Classical Heisenberg spins on the chain, with J₁, J₄ and J₅

The infinite chain has a site at every integer x, and R is the distance between two sites. Each site has a classical unit vector S in three dimensions, and H = Σ J Sᵢ·Sⱼ, counting each pair once, with couplings labelled by symmetry class.

class | R² | example | pairs per site
1 | 1 | 0 to 1 | 1
4 | 16 | −3 to 1 | 1
5 | 25 | −4 to 1 | 1

Bound the ground-state energy per site, E₀, for (J₁, J₄, J₅) = (3, 1, 1), (−10, 9, 9), (−5, 1, 4) and (5, 1, 1).

Decimal bounds are rounded outwards (lower ones down, upper ones up). The field that saturates the spins is rounded up, and gaps come from the printed bounds.

The Luttinger–Tisza method relaxes |S| = 1 on every site to ⟨|S|²⟩ = 1 on average. The energy is then a quadratic form in Fourier modes, so E₀ ≥ min λ(k), where λ is Λ = ½ Σ J e^(ik·r), summed over the separations r. Here k·r = ux.
Λ = J₁ cos u + J₄ cos 4u + J₅ cos 5u

Symmetric points of the zone give:
k₁ = 0°: J₁ + J₄ + J₅
k₂ = 180°: J₄ − J₁ − J₅

For (3, 1, 1), in terms of each class's mean C = ⟨Sᵢ·Sⱼ⟩, the energy per site is E = 3C₁ + C₄ + C₅ ≥ −5. A squared sum of the spins a, b, c, … of a cluster is never negative, and averaging it over the cluster's symmetry images constrains these means. Brackets give the classes of its pairs. Elaborate squares can do better than simple ones, but are listed only where they match the best bound from λ.
On the straight row a at −4, b at 0, c at 1 [bc in class 1; ab in 4; ac in 5], L₁ = ⟨|a + b + c|²⟩ = 3 + 2C₁ + 2C₄ + 2C₅ ≥ 0. So E + 7/2 = (1/2)L₁ + 2(1 + C₁) ≥ 0.
In floating point, λ = 5, −3 at the symmetric points. The least found is −3, at k₂. A grid of N steps along each reciprocal period misses at most B(2π/N)²/8, where B sums bounds on Λ's second derivatives in those phases. With B = 44, the grids N = 8, 64, 8192 (refined only where needed, in interval arithmetic) each have the least λ = −3, and so prove E₀ ≥ −6.4, −3.054, −3.0001.
Collinear spins at azimuth k·r on the site at r, with k = 180°, all at polar angle 90° (as whenever none is given), have C = (−1, 1, −1) and E = −3. So −3.0001 ≤ E₀ ≤ −3. Relative to the size of the upper bound, the gaps were 67% (bonds), 17% (squares) and 0.0033% (Luttinger–Tisza, all from the grid and rounding). The lower bound used only ⟨|S|²⟩ = 1, so it holds for every mode. The uniform mode has eigenvalue 5, so at magnetization M, E ≥ −3.0001 + 8.0001M², and a field h ≥ 16.01, which adds −hM, saturates the spins.

For (−10, 9, 9), E = −10C₁ + 9C₄ + 9C₅ ≥ −28.
Here λ = 8, 10 at the symmetric points. Along k = q, with t = cos q, λ = 144t⁵ + 72t⁴ − 180t³ − 72t² + 35t + 9, which is least at t = 0.7829. The least found is −24.7019, at k = 38.5°. With B = 379, the grids N = 8, 64, 8192 have the least λ = −22.4350, −24.6575, −24.7019, and so prove E₀ ≥ −51.7, −25.12, −24.7020.
Coplanar spins with k = 38.5° have C = (0.782608, −0.898794, −0.976296) and E ≤ −24.7018. So −24.7020 ≤ E₀ ≤ −24.7018. The gaps were 13% (bonds) and 0.00081% (Luttinger–Tisza, all from the grid and rounding).

For (−5, 1, 4), E = −5C₁ + C₄ + 4C₅ ≥ −10.
Here λ = 0, 2 at the symmetric points. Along k = q, with t = cos q, λ = 64t⁵ + 8t⁴ − 80t³ − 8t² + 15t + 1, which is least at t = 0.8120. The least found is −8.8556, at k = 35.7°. With B = 121, the grids N = 8, 64, 8192 have the least λ = −7.3640, −8.7876, −8.85558, and so prove E₀ ≥ −16.7, −8.934, −8.8556.
Coplanar spins with k = 35.7° have C = (0.81208, −0.79653, −0.99966) and E ≤ −8.8555. So −8.8556 ≤ E₀ ≤ −8.8555. The gaps were 13% (bonds) and 0.0011% (Luttinger–Tisza, all from the grid and rounding).

For (5, 1, 1), E = 5C₁ + C₄ + C₅ ≥ −7.
On the sites of L₁, ⟨|a + b + 2c|²⟩ = 6 + 4C₁ + 2C₄ + 4C₅, so L₂ = 3 + 2C₁ + C₄ + 2C₅ ≥ 0.
On the straight row a at −1, b at 0, c at 2, d at 3 [ab, cd in 1; bc in a further class 2, with R² = 4; ac, bd in a further class 3, with R² = 9; ad in 4], ⟨|2c + d − a − 2b|²⟩ = 10 + 8C₁ − 2C₄ − 8C₂ − 8C₃, so 5 + 4C₁ − C₄ − 4C₂ − 4C₃ ≥ 0. On the straight row a at −1, b at 0, c at 1, d at 2 [ab, bc, cd in 1; ac, bd in 2; ad in 3], ⟨|a + 3b + 3c + d|²⟩ = 20 + 30C₁ + 12C₂ + 2C₃, so 10 + 15C₁ + 6C₂ + C₃ ≥ 0. On the straight row a at −2, b at −1, c at 0, d at 1, e at 2, f at 3 [ab, bc, cd, de, ef in 1; ac, bd, ce, df in 2; ad, be, cf in 3; ae, bf in 4; af in 5], ⟨|2a + 3b − c − d + 3e + 2f|²⟩ = 28 + 14C₁ + 24C₄ + 8C₅ − 20C₂ + 10C₃, so 14 + 7C₁ + 12C₄ + 4C₅ − 10C₂ + 5C₃ ≥ 0. Adding these three with weights 2, 3 and 1 cancels C₂ and C₃ and leaves 54 + 60C₁ + 10C₄ + 4C₅ ≥ 0, or L₃ = 27 + 30C₁ + 5C₄ + 2C₅ ≥ 0. So E + 5 = (1/4)L₂ + (3/20)L₃ + (1/5)(1 + C₅) ≥ 0.
Here λ = 7, −5 at the symmetric points. The least found is −5, at k₂.
Collinear spins with k = 180° have C = (−1, 1, −1) and E = −5. So E₀ = −5. The gaps were 40% (bonds) and 0 (squares).